Frustration among eight commuting Pauli strings on four qubits

Each site has a spin ½ with Pauli matrices X, Y, Z, and a string is a product of these. Using the relations among its commuting terms, find the lowest eigenvalue E₀ of
  (a) H = −2Y₁Y₂ − 3Z₃X₄ − 3Z₁X₂X₄ − 2Y₁X₃Y₄ − 3Y₁Y₃Z₄ + 2Y₂Y₃Z₄ + 3Y₂X₃Y₄ − 3Z₁Z₂Y₃Y₄
  (b) H = Y₁Y₂ + Z₃X₄ − X₁X₂Z₃ − X₁X₂X₄ − Y₁X₃Y₄ − Y₁Y₃Z₄ − Z₁X₂X₃Z₄ − Z₁X₂Y₃Y₄
  (c) H = −3Y₁Y₂ − 4X₃Y₄ + 4X₁Z₂X₃ − 3Z₁X₂Y₄ − 5Y₁Z₃X₄ − 2Y₂Y₃Z₄ − 5Z₁Z₂Z₃Z₄ + 3Z₁Z₂Y₃X₄
  (d) H = 2X₁Y₂ − 2X₃Z₄ − 5Z₁X₂X₃ + 4Y₁Z₂Z₄ − 2X₁Y₃X₄ − 2X₁Z₃Y₄ − 4Z₁Z₂Y₃Y₄ − 2Y₁X₂Z₃X₄

(a) Give each string the sign that H favours: g₁ = Y₁Y₂, g₂ = Z₃X₄, g₃ = Z₁X₂X₄, g₄ = Y₁X₃Y₄, g₅ = Y₁Y₃Z₄, g₆ = −Y₂Y₃Z₄, g₇ = −Y₂X₃Y₄, g₈ = Z₁Z₂Y₃Y₄. With the projectors uₖ = (1 − gₖ)/2,
  H = −21 + 4u₁ + 6u₂ + 6u₃ + 4u₄ + 6u₅ + 4u₆ + 6u₇ + 6u₈.

Where a product is −1, at least one factor is −1. Among the frustrated products are
  g₁g₄g₇ = (Y₂X₃Y₄)(−Y₂X₃Y₄) = −1, so u₁ + u₄ + u₇ ≥ 1
  g₁g₅g₆ = (Y₂Y₃Z₄)(−Y₂Y₃Z₄) = −1, so u₁ + u₅ + u₆ ≥ 1
  g₂g₄g₅ = (−Y₁Y₃Z₄)(Y₁Y₃Z₄) = −1, so u₂ + u₄ + u₅ ≥ 1
  g₃g₆g₈ = (−Z₁Z₂Y₃Y₄)(Z₁Z₂Y₃Y₄) = −1, so u₃ + u₆ + u₈ ≥ 1
With weights 1, 3, 3 and 1 they add up to 4u₁ + 3u₂ + u₃ + 4u₄ + 6u₅ + 4u₆ + u₇ + u₈ ≥ 8. No coefficient exceeds H's, so E₀ ≥ −21 + 8 = −13.

The strings g₁, g₂, g₃ and g₄ are independent, so some state has g₁ = g₂ = g₃ = 1, g₄ = −1. In it
  g₅ = −g₂g₄ = 1
  g₆ = g₁g₂g₄ = −1
  g₇ = −g₁g₄ = 1
  g₈ = −g₁g₂g₃g₄ = 1
It pays for g₄ and g₆, and has energy −21 + 4 + 4 = −13. The bounds meet, so E₀ = −13.

(b) Let g₁ = −Y₁Y₂, g₂ = −Z₃X₄, g₃ = X₁X₂Z₃, g₄ = X₁X₂X₄, g₅ = Y₁X₃Y₄, g₆ = Y₁Y₃Z₄, g₇ = Z₁X₂X₃Z₄, g₈ = Z₁X₂Y₃Y₄. Then
  H = −8 + 2u₁ + 2u₂ + 2u₃ + 2u₄ + 2u₅ + 2u₆ + 2u₇ + 2u₈.

Among the frustrated products are
  g₂g₃g₄ = (−X₁X₂X₄)(X₁X₂X₄) = −1, so u₂ + u₃ + u₄ ≥ 1
  g₂g₇g₈ = (−Z₁X₂Y₃Y₄)(Z₁X₂Y₃Y₄) = −1, so u₂ + u₇ + u₈ ≥ 1
  g₃g₅g₈ = (−Z₁X₂Y₃Y₄)(Z₁X₂Y₃Y₄) = −1, so u₃ + u₅ + u₈ ≥ 1
  g₄g₅g₇ = (−Z₁X₂X₃Z₄)(Z₁X₂X₃Z₄) = −1, so u₄ + u₅ + u₇ ≥ 1
With weights 1, 1, 1 and 1 they add up to 2u₂ + 2u₃ + 2u₄ + 2u₅ + 2u₇ + 2u₈ ≥ 4, so E₀ ≥ −8 + 4 = −4.

The strings g₁, g₂, g₃ and g₅ are independent, so some state has g₁ = g₂ = g₃ = g₅ = 1. In it
  g₄ = −g₂g₃ = −1
  g₆ = g₂g₅ = 1
  g₇ = g₂g₃g₅ = 1
  g₈ = −g₃g₅ = −1
It pays for g₄ and g₈, and has energy −8 + 2 + 2 = −4. The bounds meet, so E₀ = −4.

(c) Let g₁ = Y₁Y₂, g₂ = X₃Y₄, g₃ = −X₁Z₂X₃, g₄ = Z₁X₂Y₄, g₅ = Y₁Z₃X₄, g₆ = Y₂Y₃Z₄, g₇ = Z₁Z₂Z₃Z₄, g₈ = −Z₁Z₂Y₃X₄. Then
  H = −29 + 6u₁ + 8u₂ + 8u₃ + 6u₄ + 10u₅ + 4u₆ + 10u₇ + 6u₈.

Among the frustrated products are
  g₂g₇g₈ = (Z₁Z₂Y₃X₄)(−Z₁Z₂Y₃X₄) = −1, so u₂ + u₇ + u₈ ≥ 1
  g₁g₂g₅g₆ = (Y₁Y₂X₃Y₄)(Y₁Z₃X₄)(Y₂Y₃Z₄) = (−Y₂Y₃Z₄)(Y₂Y₃Z₄) = −1, so u₁ + u₂ + u₅ + u₆ ≥ 1
With weights 6 and 2 they add up to 2u₁ + 8u₂ + 2u₅ + 2u₆ + 6u₇ + 6u₈ ≥ 8, so E₀ ≥ −29 + 8 = −21.

The strings g₁, g₂, g₃ and g₅ are independent, so some state has g₁ = g₃ = g₅ = 1, g₂ = −1. In it
  g₄ = −g₁g₂g₃ = 1
  g₆ = −g₁g₂g₅ = 1
  g₇ = −g₂g₃g₅ = 1
  g₈ = g₃g₅ = 1
It pays for g₂, and has energy −29 + 8 = −21. The bounds meet, so E₀ = −21.

(d) Let g₁ = −X₁Y₂, g₂ = X₃Z₄, g₃ = Z₁X₂X₃, g₄ = −Y₁Z₂Z₄, g₅ = X₁Y₃X₄, g₆ = X₁Z₃Y₄, g₇ = Z₁Z₂Y₃Y₄, g₈ = Y₁X₂Z₃X₄. Then
  H = −23 + 4u₁ + 4u₂ + 10u₃ + 8u₄ + 4u₅ + 4u₆ + 8u₇ + 4u₈.

Among the frustrated products are
  g₄g₅g₇ = (−Z₁Z₂Y₃Y₄)(Z₁Z₂Y₃Y₄) = −1, so u₄ + u₅ + u₇ ≥ 1
  g₁g₂g₃g₄ = (−X₁Y₂X₃Z₄)(Z₁X₂X₃)(−Y₁Z₂Z₄) = (Y₁Z₂Z₄)(−Y₁Z₂Z₄) = −1, so u₁ + u₂ + u₃ + u₄ ≥ 1
With weights 4 and 4 they add up to 4u₁ + 4u₂ + 4u₃ + 8u₄ + 4u₅ + 4u₇ ≥ 8, so E₀ ≥ −23 + 8 = −15.

The strings g₁, g₂, g₃ and g₅ are independent, so some state has g₁ = g₅ = −1, g₂ = g₃ = 1. In it
  g₄ = −g₁g₂g₃ = 1
  g₆ = −g₂g₅ = 1
  g₇ = g₁g₂g₃g₅ = 1
  g₈ = −g₃g₅ = 1
It pays for g₁ and g₅, and has energy −23 + 4 + 4 = −15. The bounds meet, so E₀ = −15.